Barta bounds for the 1sσ level of SH¹⁶⁺ at R = 0.3

An electron in ℝ³ has H = −½Δ − 16/r_A − 1/r_B in atomic units, with A and B fixed 0.3 apart. With ξ = (r_A+r_B)/0.3 and η = (r_B−r_A)/0.3, 1sσ is f(ξ)g(η), where f has no node and g has no node. We enclose its energy E without any integral.

Bounds are rounded outwards (lower ones down, upper ones up). Gaps come from the printed bounds.

The atomic ψ = exp(−16r_A) has Hψ/ψ = −128 − 1/r_B, which has no floor. With both cusps, exp(−16r_A − r_B) has Hψ/ψ = −257/2 − 16cos θ, where AB subtends θ at the electron, so −289/2 ≤ E ≤ −225/2.

For E = −(200/9)p², 2r_Ar_B(H−E) acts on fg as the sum of
X = −(ξ²−1)∂² − 2ξ∂ + p²(ξ²−1) − 5.1ξ and Y = −(1−η²)∂² + 2η∂ + p²(1−η²) − 4.5η.
X's lowest eigenvalue α and Y's lowest β grow with p and cancel at 1sσ, so α + β ≥ 0 at some p proves E ≥ −(200/9)p². By Barta's inequality they lie within the ranges of Xf/f and Yg/g for positive trial functions.

From below, take p = 2.45, t = (ξ−1)/(ξ+1) in [0,1), and f = (ξ+1)^(0.05) e^(−2.45ξ). Then Xf/f has the term (4.9×1.05 − 5.1)ξ ≥ 0.045, and the rest is −0.295 − 0.0025t, which runs from −0.2950 at t = 0 to −0.2975 at 1. Adding the ξ term's 0.045, α ≥ −0.253.
Put g = exp(∫v dη) with v = 2.26 + 0.15η. Then Yg/g = 6.0025 − 4.5η − 6.0025η² − (1−η²)(5.2576 + 0.678η + 0.0225η²) + 2η(2.26 + 0.15η)
= 0.7449 − 0.658η − 0.4674η² + 0.678η³ + 0.0225η⁴,
whose turning and end values are 0.2800 at η = −1, 0.8908 at −0.39, 0.2751 at 0.82 and 0.3200 at 1. So β ≥ 0.275, α + β ≥ 0.022, and E ≥ −(200/9)(2.45)² ≥ −133.4. Here and below, coefficients are shown rounded, but each step and value uses the exact ones.

From above, take p = 2.425, and f = (ξ+1)^(0.05) e^(−2.425ξ). Then Xf/f has the term (4.85×1.05 − 5.1)ξ ≤ −0.0075, and the rest is −0.2925 − 0.0025t, which runs from −0.2925 at t = 0 to −0.2950 at 1. Adding the ξ term's −0.0075, α ≤ −0.300.
Put g = exp(∫v dη) with v = 2.37 + 0.02η. Then Yg/g = 5.8806 − 4.5η − 5.8806η² − (1−η²)(5.6369 + 0.0948η + 0.0004η²) + 2η(2.37 + 0.02η)
= 0.2437 + 0.1452η − 0.2041η² + 0.0948η³ + 0.0004η⁴,
whose turning and end values are −0.2000 at η = −1, 0.2780 at 0.66, 0.2779 at 0.76 and 0.2800 at 1. So β ≤ 0.280, α + β ≤ −0.02, and E ≤ −(200/9)(2.425)² ≤ −130.68.

At p = 2.45, β's floor 0.275 becomes −4.20 without the coefficient 2.26 and −0.02 without the coefficient 0.15. Without (ξ+1)^(0.05), Xf/f would fall like −0.2ξ and give no bound.

Tuning p and the polynomials in the two exponents, of the listed degrees in t and η, gives these bounds on E. It starts from a fit to the finite-difference results below. The slack is how far the floors lie under α and β at the true p.
degrees | lower | upper | gap/(−E) | slack under α, β | time
0, 0 | −487 | −23 | 353% | 0.002, 5 | 4 ms
0, 1 | −145 | −131 | 11% | 0.002, 0.3 | 30 ms
1, 2 | −132.5 | −131.2 | 0.99% | 1×10⁻⁵, 0.04 | 70 ms
1, 3 | −131.52 | −131.32 | 0.15% | 1×10⁻⁵, 0.006 | 70 ms
2, 4 | −131.367 | −131.332 | 0.027% | <10⁻⁶, 0.001 | 90 ms
3, 6 | −131.3384 | −131.3361 | 0.0018% | <10⁻⁶, 5×10⁻⁵ | 0.1 s
4, 8 | −131.33701 | −131.33686 | 0.00011% | <10⁻⁶, 2×10⁻⁶ | 0.2 s

Finite differences, uncertified, give E ≈ −131.337 and α = −β ≈ −0.2870. At degree 2, the best Yg/g touches its floor at −1.00 (weight 0.08) and 0.83 (weight 0.92), the weights being the Lagrange multipliers of the search for the highest floor. As a distribution these have ⟨η⟩ = 0.68 and ⟨η²⟩ = 0.71, against the true 0.79 and 0.67.